Cutting planes from counting electrons and coupling spins: 7 electrons in 6 orbitals of the radical [CH]=C=CB=O

The radical C₃H₂BO (SMILES [CH]=C=CB=O, with its heavy atoms numbered from the left). Bond lengths in Å: B–O 1.20. We keep 7 electrons in 6 localized ROHF/6-31G* orbitals of the doublet, and freeze the other 26. Filled in the mean field: 1 = σ(B–O), 2 = sp(O), 3 = π(B–O). Half filled: 4 = p(C1) − p(C3). Empty: 5 = π*(B–O), 6 = σ*(B–O).

H = Σ h_pq E_pq + ½ Σ (pq|rs)(E_pq E_rs − δ_qr E_ps), where E_pq = a_p†a_q + b_p†b_q, and a and b annihilate up and down electrons. Our bounds are for this finite model, defined by these rounded integrals, with h_pq = h_qp, (pq|rs) = (qp|rs) = (rs|pq) and all others zero. Repulsion integrals under 10 were replaced by their mean field. All energies are in millihartree.
h11 = −4775, h22 = −4119, h33 = −3763, h44 = −1602, h55 = −2498, h66 = −2673, h12 = −210, h16 = 632, h26 = −6, h34 = −284, h35 = 568, h45 = 381
(11|11) = 894, (11|22) = 604, (11|33) = 669, (11|44) = 224, (11|55) = 494, (11|66) = 667, (22|22) = 871, (22|33) = 621, (22|44) = 182, (22|55) = 410, (22|66) = 497, (33|33) = 634, (33|44) = 212, (33|55) = 452, (33|66) = 537, (44|44) = 417, (44|55) = 289, (44|66) = 232, (55|55) = 460, (55|66) = 454, (66|66) = 557
(12|12) = 35, (13|13) = 102, (15|15) = 23, (16|16) = 133, (23|23) = 59, (25|25) = 30, (26|26) = 22, (34|34) = 16, (35|35) = 105, (36|36) = 36, (45|45) = 39, (56|56) = 47
(11|12) = −51, (11|16) = −157, (11|26) = −21, (11|34) = 61, (11|35) = −95, (11|45) = −72, (22|12) = 56, (22|16) = −134, (22|26) = 38, (22|34) = 75, (22|35) = −171, (22|45) = −68, (33|12) = 13, (33|16) = −117, (33|34) = 63, (33|35) = −118, (33|45) = −68, (44|12) = −11, (44|16) = 12, (44|26) = −16, (44|34) = −25, (44|35) = 23, (44|45) = 56, (55|12) = −18, (55|16) = −13, (55|26) = −30, (55|34) = 11, (55|45) = −42, (66|12) = −34, (66|16) = −82, (66|26) = −21, (66|34) = 36, (66|35) = −43, (66|45) = −58
(12|16) = −13, (12|35) = −34, (13|14) = 14, (13|15) = −17, (13|23) = 38, (13|24) = 10, (13|25) = −38, (13|36) = −13, (13|46) = −10, (13|56) = 54, (15|23) = −21, (15|36) = 26, (16|26) = −23, (16|34) = −30, (16|35) = 90, (16|45) = 12, (23|24) = 13, (23|25) = −37, (23|36) = −13, (23|56) = 10, (25|56) = −21, (26|35) = −20, (34|35) = −35, (34|45) = −12

How far can a lower bound on the energy E of the lowest doublet be raised by linear inequalities that can be derived by hand, with no new matrix conditions? The variational 2-RDM (two-electron reduced density matrix) lower bound, or bootstrap, is a semidefinite program. Its unknowns are the one- and two-body moments (expectation values), and it minimizes ⟨H⟩ under conditions that the true state meets. The moments that it finds, the minimizer, need not be those of any state. They can be taken real, and averaged over spin rotations and the changes of orbitals' signs that leave H unchanged. For an open shell, averaging over rotations makes the program smaller but the bound weaker. We start with the sum rules ⟨N⟩ = 7, ⟨E_pq N⟩ = 7⟨E_pq⟩ and ⟨S²⟩ = ¾, and with ⟨O†O⟩ ≥ 0 for every O that removes two electrons (the P condition), adds two (Q) or moves one (G). At each step we try several further conditions, and keep the cheapest that gains at least nine tenths as much as the best.

For orbital 1, say, n1 = E11, m1 = 2 − n1, q1 = n1 − 1, S1 is its spin, and z1, s1 and d1 project on zero, single and double occupation. A configuration lists the number of electrons in each orbital. The upper bound comes from a truncated configuration-interaction (CI) trial state, here CISD (up to two electrons moved from 222100), at −16145.917. Its main configurations, with their weights rounded down, are 222100 97.5%, 220120 0.81%, 121111 0.49%, 221110 0.33%, 221200 0.18%, 220210 0.18%. We build several such states with the help of full CI, which is affordable here, and pick one with a small error. Full CI also guides the search, by showing how much is left to gain. Numbers are computed in floating point unless they are called proved. Proved bounds are rounded outwards. Unproved energies and gains can be off by 1 in their last digit, as we round them so that they add up. Working uses the printed numbers, an expectation value given without working uses the unrounded moments, and a 0 may be a small number rounded.

Step 1. P, Q and G give −16150.428, which leaves a gap of 4.511. We show a few of the moments, rounded, in units of 10⁻⁴. We mostly pick ones that differ a lot from the trial state's, or that a test below depends on.
moment | meaning | trial state | minimizer
d5 | π*(B–O) doubly occupied | 85 | 138
q4 | excess electrons in orbital 4 | 41 | 98
m1q4 | holes in σ(B–O) times excess electrons in orbital 4 | 5 | −20
S3·S4 | spin correlation of π(B–O) and orbital 4 | 10 | 53
S4·S5 | spin correlation of orbital 4 and π*(B–O) | −25 | −105
S4·S6 | spin correlation of orbital 4 and σ*(B–O) | 0 | 23
E53 | an electron from π(B–O) to π*(B–O) | 523 | 461
Against the trial state, the minimizer changes the terms of H that move no electrons by +9.06. Among the others, it saves most on moving an electron from π(B–O) to π*(B–O) (−2.39), then two electrons from σ(B–O) and π(B–O) to π*(B–O) and σ*(B–O) (−2.29), then an electron from orbital 4 to π*(B–O) (−1.89).

To find the numbered tests, we scan thousands of simple inequalities at the minimizer, and pick a few that it breaks, favouring short ones with a large estimated gain.

(1) Let T = S4 + S5, the spin of orbital 4 and π*(B–O), and R = S − T. They must couple to spin ½, so T·S = ½(S² + T² − R²) is 0 if T² = 0, and otherwise has these ranges: T² = ¾, −¼ to ¾; T² = 2, −½ to 1. So T² − T·S ≥ 0.
⟨T·R⟩ = ⟨S1·S4 + S2·S4 + S3·S4 + S4·S6 + S1·S5 + S2·S5 + S3·S5 + S5·S6⟩ = 21 + 5 + 53 + 23 + 19 + 2 + (−35) + (−25) = 63
With T·S = T² + T·R, ⟨T² − T·S⟩ = ⟨−T·R⟩ = −63, which is impossible. The trial state gives 44. Mixing in 63/107 ≈ 59% of the trial state would repair it, so alone it can close at most that much of the gap.

(2) An orbital that is empty or doubly occupied acts as a spin ½ (Anderson's pseudospin), which adding a pair flips. W = ¼[(n1 − 1)(n4 − 1) + (E14² + E41²)] is a product of the pseudospins of σ(B–O) and orbital 4. It is ¼ or −¾ if neither is singly occupied, and otherwise 0. So W ≤ ¼(1 − s4).
⟨¼(1 − s4) − W⟩ = ⟨¼ − ¼ q4 − ¼ s4 + ¼ m1q4 − ½ E41²⟩ = 2500 − ¼(98) − ¼(9899) + ¼(−20) − ½(1) = −4.75, which is impossible. The trial state gives 1.9. So alone it can close at most 4.75/6.65 ≈ 71% of the gap.

(3) The spin of orbital 4 can couple to π*(B–O) only while that holds one electron, and S4·S5 is −¾ in a singlet and ¼ in a triplet. So S4·S5 ≥ −¾ s5.
⟨¾ s5 + S4·S5⟩ = ¾(68) + (−105) = −54, which is impossible. The trial state gives 59. So alone it can close at most 54/113 ≈ 48% of the gap.

A condition's cost is its number of Lagrange multipliers: one for an equation or inequality, and r(r + 1)/2 for each spin block with r rows, which makes 2034 for P, Q and G. Its gain is the rise in the bound when we add it and solve again.
condition | cost | gain
(1) alone | 1 | 0.291
(2) alone | 1 | 0.048
(3) alone | 1 | 0.177
(1) for every choice of orbitals | 15 | 0.291
(2) for every choice of orbitals | 30 | 0.048
(3) for every choice of orbitals | 30 | 0.177
We keep (1) alone, and the gap falls to 4.220.

Step 2.
moment | meaning | trial state | minimizer
d6 | σ*(B–O) doubly occupied | 25 | 40
m3 | holes in π(B–O) | 324 | 412
m3n6 | holes in π(B–O) times electrons in σ*(B–O) | 79 | 133
S3·S4 | spin correlation of π(B–O) and orbital 4 | 10 | 41
E51E63 | electrons from σ(B–O) to π*(B–O) and from π(B–O) to σ*(B–O) | 155 | −25

(4) An odd number of electrons in σ(B–O), sp(O), π(B–O) and σ*(B–O) leaves a net spin. With Y = m1 + m2 + m3 − n6 − 1 and T = S1 + S2 + S3 + S6, Y + 2Tz is odd, so its square is at least 1, and averaging over rotations gives 3Y² + 4T² ≥ 3.
⟨Y²⟩ = ⟨1 − m1 − m2 − m3 + 3 n6 + 2 z1 + 2 z2 + 2 z3 + 2 d6 + 2 m1m2 + 2 m1m3 − 2 m1n6 + 2 m2m3 − 2 m2n6 − 2 m3n6⟩ = 10000 − 113 − 29 − 412 + 3(136) + 2(23) + 2(6) + 2(133) + 2(40) + 2(9) + 2(76) − 2(171) + 2(17) − 2(35) − 2(133) = 9784
⟨T²⟩ = ⟨¾ s1 + ¾ s2 + ¾ s3 + ¾ s6 + 2 S1·S2 + 2 S1·S3 + 2 S1·S6 + 2 S2·S3 + 2 S2·S6 + 2 S3·S6⟩ = ¾(67) + ¾(17) + ¾(146) + ¾(57) + 2(−2) + 2(−31) + 2(−36) + 2(−2) + 2(−8) + 2(20) ≈ 97
⟨3Y² + 4T² − 3⟩ = 3(9784) + 4(97) − 30000 = −260, which is impossible. The trial state gives 0.4.

(5) The spin of σ*(B–O) can't pair fully with σ(B–O) and π*(B–O) at once. They have spin j ≤ 1, and its product with a spin ½ is at least −(j + 1)/2. So S6·(S1 + S5) ≥ −s6.
⟨s6 + S1·S6 + S5·S6⟩ = 57 + (−36) + (−26) = −5, which is impossible. The trial state gives 9.4. So alone it can close at most 5/14.4 ≈ 35% of the gap.

(6) W = 3 S1·S6 − 5 S3·S6 vanishes unless σ*(B–O) has an unpaired electron. If only orbital 1 has one too, W ≥ −9/4, and if only 3 has, W ≥ −5/4. If both have, W is −½ in the quartet and −3 or 4 in the doublets. So W ≥ −3 s6.
⟨3 s6 + 3 S1·S6 − 5 S3·S6⟩ = 3(57) + 3(−36) − 5(20) = −37, which is impossible. The trial state gives 24.3. So alone it can close at most 37/61.3 ≈ 60% of the gap.

condition | cost | gain
(4) alone | 1 | 0.199
(5) alone | 1 | 0.016
(6) alone | 1 | 0.033
(3) alone | 1 | 0.000
(4), (5) and (6) | 3 | 0.226
(3) for every choice of orbitals | 30 | 0.000
(5) for every choice of orbitals | 60 | 0.018
(6) for every choice of orbitals | 120 | 0.033
The last addition has cut the gain of (3) from 0.177 to 0.000. We keep (4), (5) and (6), and the gap falls to 3.994.

Step 3.
moment | meaning | trial state | minimizer
d5 | π*(B–O) doubly occupied | 85 | 134
m3 | holes in π(B–O) | 324 | 405
q4 | excess electrons in orbital 4 | 41 | 71
S3·S4 | spin correlation of π(B–O) and orbital 4 | 10 | 39
E53 | an electron from π(B–O) to π*(B–O) | 523 | 465

(7) An odd number of electrons in sp(O) and σ*(B–O) leaves a net spin. With Y = m2 − 2 q4 − n6 + 1 and T = S2 + S6, Y + 2Tz is odd, so 3Y² + 4T² ≥ 3.
⟨Y²⟩ = ⟨5 + 3 m2 − 4 q4 − n6 + 2 z2 − 4 s4 + 2 d6 − 4 m2q4 − 2 m2n6 + 4 q4n6⟩ = 50000 + 3(30) − 4(71) − 131 + 2(6) − 4(9928) + 2(35) − 4(8) − 2(33) + 4(−17) = 9879
⟨T²⟩ = ⟨¾ s2 + ¾ s6 + 2 S2·S6⟩ = ¾(19) + ¾(61) + 2(−10) = 40
⟨3Y² + 4T² − 3⟩ = 3(9879) + 4(40) − 30000 = −203, which is impossible. The trial state gives 156. So alone it can close at most 203/359 ≈ 57% of the gap.

(8) While π*(B–O) holds one electron, the other orbitals have spin 0 or 1, to make ½ in all. Then S5·S = ½(S² + S5² − (S − S5)²) is ¾ or −¼. So S5·S ≥ −¼ s5.
⟨S5·S⟩ = ⟨¾ s5 + S1·S5 + S2·S5 + S3·S5 + S4·S5 + S5·S6⟩ = ¾(76) + 17 + 1 + (−36) + (−52) + (−24) = −37
⟨¼ s5 + S5·S⟩ = ¼(76) + (−37) = −18, which is impossible. The trial state gives 34. So alone it can close at most 18/52 ≈ 35% of the gap.

A triangle inequality says that the probabilities of an occupation pattern on three spin orbitals and of its opposite have a nonnegative sum.
condition | cost | gain
(7) alone | 1 | 0.030
(8) alone | 1 | 0.037
(3) alone | 1 | 0.000
(7) and (8) | 2 | 0.073
(8) for every choice of orbitals | 6 | 0.037
(3) for every choice of orbitals | 30 | 0.000
(7) for every choice of orbitals | 60 | 0.030
all triangle inequalities | 440 | 0.028
We keep (7) and (8), and the gap falls to 3.921.

One more scan finds no promising inequality that differs much from the earlier tests, so we stop.

Erdahl's T1 condition is ⟨O†O + OO†⟩ ≥ 0 for any sum O of products of three annihilators. The three-body terms cancel. T2 is like T1, but for products of a creator followed by two annihilators. T2′ extends T2 by letting each of its two squares add its own single annihilators, on any of the same orbitals, to O.
These three additions cost 6, and close 13% of the gap. Leaving out each addition in turn would lose 0.002, 0.270 and 0.073. For comparison, P, Q and G would leave 1.626 with all of T1 at a cost of 2695, or 0.928 with all of T2′ at a cost of 30201. On top of all of T2′, our inequalities would add next to nothing.

For the member of the multiplet with Sz = S, which S₊ annihilates, instead of the average over rotations, P, Q and G alone would cost 5772 and leave an energy gap of 2.036.

For the conditions that we kept, the Lagrange multipliers write H as a constant plus terms with nonnegative expectation values (a sum-of-squares certificate, too long to print). Rounding them and the trial state, checking in exact arithmetic and rounding the result outwards proves −16149.839 ≤ E ≤ −16145.917.
Evaluating the certificate in the trial state shows where the remaining gap is, rounded so as to add up: 0.313 in P, 0.745 in Q, 2.563 in G, 0.046 in (1), 0.063 in (4), (5) and (6) and 0.191 in (7) and (8). Full CI gives −16146.757, so 0.840 of the gap is the trial state's own error.